Five strictly correlated electrons in a row of three model atoms

On a continuous line, the density ρ is a sum of normalized peaks, with weights 1.1 for exp(−2|x|), 2.9 for exp(−1.5|x − 2|) and 1 for exp(−1.5|x − 7|). Pairs at distance d repel with w = 1/d. V is the least mean repulsion of any plan, a joint distribution of the five positions with density ρ.

Bounds on the repulsion are rounded outwards (lower ones down, upper ones up), but the terms of a sum to the nearest. Gaps come from the printed numbers.

Let N(x) be the mean number to the left of x. For falling, convex w, Seidl's plan is optimal (Colombo, De Pascale and Di Marino): draw t uniformly from (0, 1), and put the electrons where N(x) = t, t + 1, t + 2, t + 3 and t + 4. It keeps the count in every interval as steady as whole numbers allow. Here the electrons' territories meet at x = 0.42, 1.70, 2.25 and 4.86.

To bound its energy, cut t into K equal slices. Since w is convex, a pair's mean repulsion in a slice is at least w at its mean distance (Jensen), and at most the chord of w there, drawn across all distances that the positions' ranges allow (w at the least, if they are unbounded). For K = 5, with the chords from unrounded positions:
t | ranges of the positions | mean positions | repulsion ≥ | ≤
0 to 0.2 | −∞ to −0.59, 0.42 to 0.75, 1.70 to 1.82, 2.25 to 2.40, 4.86 to 6.40 | −1.112, 0.582, 1.762, 2.323, 5.849 | 0.590 + 0.348 + 0.291 + 0.144 + 0.847 + 0.574 + 0.190 + 1.783 + 0.245 + 0.284 ≥ 5.29 | 6.09
0.2 to 0.4 | −0.59 to −0.23, 0.75 to 1.08, 1.82 to 1.93, 2.40 to 2.59, 6.40 to 6.85 | −0.39, 0.92, 1.88, 2.49, 6.65 | 0.763 + 0.441 + 0.347 + 0.142 + 1.042 + 0.637 + 0.175 + 1.639 + 0.210 + 0.240 ≥ 5.63 | 5.88
0.4 to 0.6 | −0.23 to −0.02, 1.08 to 1.34, 1.93 to 2.03, 2.59 to 2.86, 6.85 to 7.15 | −0.116, 1.214, 1.981, 2.716, 7.001 | 0.752 + 0.477 + 0.353 + 0.141 + 1.304 + 0.666 + 0.173 + 1.361 + 0.199 + 0.233 ≥ 5.65 | 5.87
0.6 to 0.8 | −0.02 to 0.17, 1.34 to 1.54, 2.03 to 2.13, 2.86 to 3.32, 7.15 to 7.61 | 0.07, 1.44, 2.08, 3.06, 7.35 | 0.730 + 0.498 + 0.334 + 0.137 + 1.563 + 0.617 + 0.169 + 1.020 + 0.190 + 0.233 ≥ 5.49 | 5.73
0.8 to 1 | 0.17 to 0.42, 1.54 to 1.70, 2.13 to 2.25, 3.32 to 4.86, 7.61 to ∞ | 0.29, 1.62, 2.19, 3.86, 8.28 | 0.752 + 0.526 + 0.280 + 0.125 + 1.754 + 0.446 + 0.150 + 0.599 + 0.164 + 0.226 ≥ 5.02 | 5.56

Averaging over the slices, with the last upper bound standing for V in gap/V:
K | V ≥ | V ≤ | gap/V | time
1 | 5.11 | no bound | – | 0.01 s
2 | 5.33 | 7.91 | 47% | 0.02 s
5 | 5.416 | 5.826 | 7.5% | 0.04 s
20 | 5.446 | 5.481 | 0.64% | 0.1 s
100 | 5.44879 | 5.45152 | 0.050% | 0.6 s
500 | 5.449020 | 5.449321 | 0.0055% | 4 s

The dual certificate is the Kantorovich potential u, whose slope at x is the leftward force from the other electrons when one is at x. With u(−∞) = 0, uncertified and from unrounded positions:
x | ρ | N(x) | the others | u′ | u
−2 | 0.026 | 0.014 | 0.4, 1.7, 2.3, 5.1 | 0.32 | 1.06
−1 | 0.17 | 0.091 | 0.6, 1.8, 2.3, 5.9 | 0.65 | 1.52
0 | 1.2 | 0.622 | 1.4, 2.0, 2.9, 7.2 | 0.92 | 2.38
1 | 0.63 | 1.349 | −0.3, 1.9, 2.5, 6.8 | 1.08 | 3.21
2 | 2.2 | 2.540 | −0.1, 1.3, 2.8, 7.1 | −0.36 | 5.11
3 | 0.49 | 3.676 | 0.0, 1.4, 2.1, 7.3 | −1.61 | 2.56
4 | 0.12 | 3.933 | 0.3, 1.6, 2.2, 8.3 | −0.51 | 1.63
5 | 0.062 | 4.009 | −2.2, 0.4, 1.7, 2.3 | −0.29 | 1.28
6 | 0.17 | 4.108 | −0.9, 0.6, 1.8, 2.3 | −0.19 | 1.05
7 | 0.75 | 4.499 | −0.1, 1.2, 2.0, 2.7 | −0.14 | 0.89
8 | 0.17 | 4.888 | 0.3, 1.6, 2.2, 3.7 | −0.12 | 0.75
9 | 0.037 | 4.975 | 0.4, 1.7, 2.2, 4.5 | −0.10 | 0.64

Moving the peaks, with their shapes fixed (K = 200):
centres | V ≥ | V ≤
0, 1, 3.5 | 7.7985 | 7.8000
0, 1.5, 5.25 | 6.3194 | 6.3207
0, 3, 10.5 | 4.53452 | 4.53538
0, 4, 14 | 4.09044 | 4.09131